28 spin-polarized electrons on Haldane's sphere at 2l = 57 with V₁ repulsion

N = 28 spin-polarized electrons share the 58 orbitals of one Landau level on a sphere, a finite shell with l = 57/2. That is the value 2l = (9/4) N − 6 of Jain's ν = 4/9 state. With n_m the number of pairs of angular momentum 2l − m (m odd), and Haldane's pseudopotentials V_m as coefficients,
H = n₁.
Bound the ground-state energy E.

Bounds are rounded outwards (lower ones down, upper ones up), and the certificate's constant down. Gaps come from the printed numbers, and the shares of the excess are rounded to sum to 100%.

The 29 numbers n_m ≥ 0 sum to 378. Spread evenly over the pair states they give 25.84, the mean energy of all 2.9×10¹⁶ states. The occupations 1000011111100000000111111111000000000011111111000000011110 of the L_z orbitals give E ≤ 15.90. An unrestricted determinant (2 s) gives E ≤ 14.47. Gaps to the best upper bound are given as shares of the 11.37 gained below that mean.

Minimizing ⟨H⟩ over mean n_m, under conditions that every state obeys, bounds E from below. The rank-k density multipole has the square G_k = 28 + 2 Σ R_k(m) n_m ≥ 0, where the 6j symbol in R_k(m) = 58(−1)^m{57/2 57/2 57−m; 57/2 57/2 k} makes it a polynomial in x = (57 − m)(58 − m)/1681.5 − 1: R₁ = x, R₂ = (3363 x² + 2 x − 1121)/2240.
The G_k with k ≤ 16 leave the bound at the trivial 0.
Each row gives the bound, and the multipole that its minimum violates most, both from unrounded n_m.
conditions | E ≥ | gap | worst multipole | time
G_k, k ≤ 16 | 0.00 | 127% | G₁₉ = −66 | 50 ms
G_k, k ≤ 20 | 0.57 | 122% | G₂₁ = −45 | 0.1 s
G_k, k ≤ 28 | 0.84 | 120% | G₃₈ = −13 | 0.6 s
G_k, k ≤ 57 | 0.85 | 120% | all ≥ 0 | 2 s

A rounded certificate for the full linear program subtracts
0.1745 G₁ + 0.2416 G₂ + 0.2528 G₃ + 0.2161 G₄ + 0.1525 G₅ + 0.0854 G₆ + 0.0346 G₇ + 0.0071 G₈ + 0.0084 G₁₄ + 0.0255 G₁₅ + 0.0539 G₁₆ + 0.0802 G₁₇ + 0.0951 G₁₈ + 0.0933 G₁₉ + 0.0777 G₂₀ + 0.0521 G₂₁ + 0.0259 G₂₂ + 0.0069 G₂₃ + 0.0001 G₂₇ + 0.0006 G₃₃ + 0.0011 G₃₈ + 0.0007 G₃₉ + 0.0002 G₄₈ + 0.0024 G₅₅
from H, leaving the constant −47.28360 and pair energies ≥ 0.12727. So E ≥ 378·0.12727 − 47.28360 ≥ 0.82. The best trial state's excess of 13.65 over that sits, by unrounded values, in G₄ (13%), G₅ (12%), G₃ (10%), G₆ (8%), G₁₈ (8%) and G₁₇ (7%), with the other 42% in smaller terms. The unrounded certificate, which isn't printed, proves the stronger 0.85.

For cubic O, O†O + OO† has no three-body part, so it constrains the n_m too. Its positivity for O = a†a†a† (T1: 81 blocks up to 10×10, 0.5 s) gives 4.95 (gap 84%). Adding O = a†a†a (T2: 85 blocks up to 29×29, 2 s) gives 8.54 (gap 52%). In all, 8.54 ≤ E ≤ 14.47, with the lower bound from the run with T2, whose own certificate isn't printed.

The mean n_m for m ≤ 19 at each optimum, and the structure factor from all the unrounded n_m (uncertified):
m | x | spread evenly | linear program | + T1, T2 | best trial
1 | 0.90 | 25.84 | 0.86 | 8.55 | 14.47
3 | 0.77 | 24.93 | 61.17 | 42.01 | 32.53
5 | 0.64 | 24.01 | 15.69 | 23.53 | 25.85
7 | 0.52 | 23.10 | 0.63 | 15.08 | 17.86
9 | 0.40 | 22.18 | 30.91 | 19.73 | 20.11
11 | 0.29 | 21.27 | 19.03 | 27.67 | 24.49
13 | 0.18 | 20.35 | 42.46 | 23.67 | 24.73
15 | 0.07 | 19.44 | 10.75 | 20.96 | 21.20
17 | −0.02 | 18.52 | 30.78 | 16.19 | 16.97
19 | −0.12 | 17.61 | 0 | 15.35 | 14.77
G_k/28 for k = 1, …, 12, linear program: 0, 0, 0, 0, 0, 0, 0, 0, 3.69, 3.03, 0.44, 2.69.
+ T1, T2: 0.001, 0.02, 0.06, 0.11, 0.19, 0.30, 0.48, 0.87, 1.90, 1.76, 1.17, 0.86.
Best trial: 0.04, 0.10, 0.19, 0.28, 0.38, 0.48, 0.56, 0.64, 1.65, 1.13, 0.75, 0.70.

Adding ⟨H⟩ ≤ 14.47 and extremizing each quantity proves that every ground state has 23.36 ≤ ⟨n₃⟩ ≤ 43.73, 3.21 ≤ ⟨G₉⟩ ≤ 85.24 and G₁ ≤ 38.6. As L(L + 1) = 840.75 G₁, its angular momentum is L ≤ 179, out of a possible 420.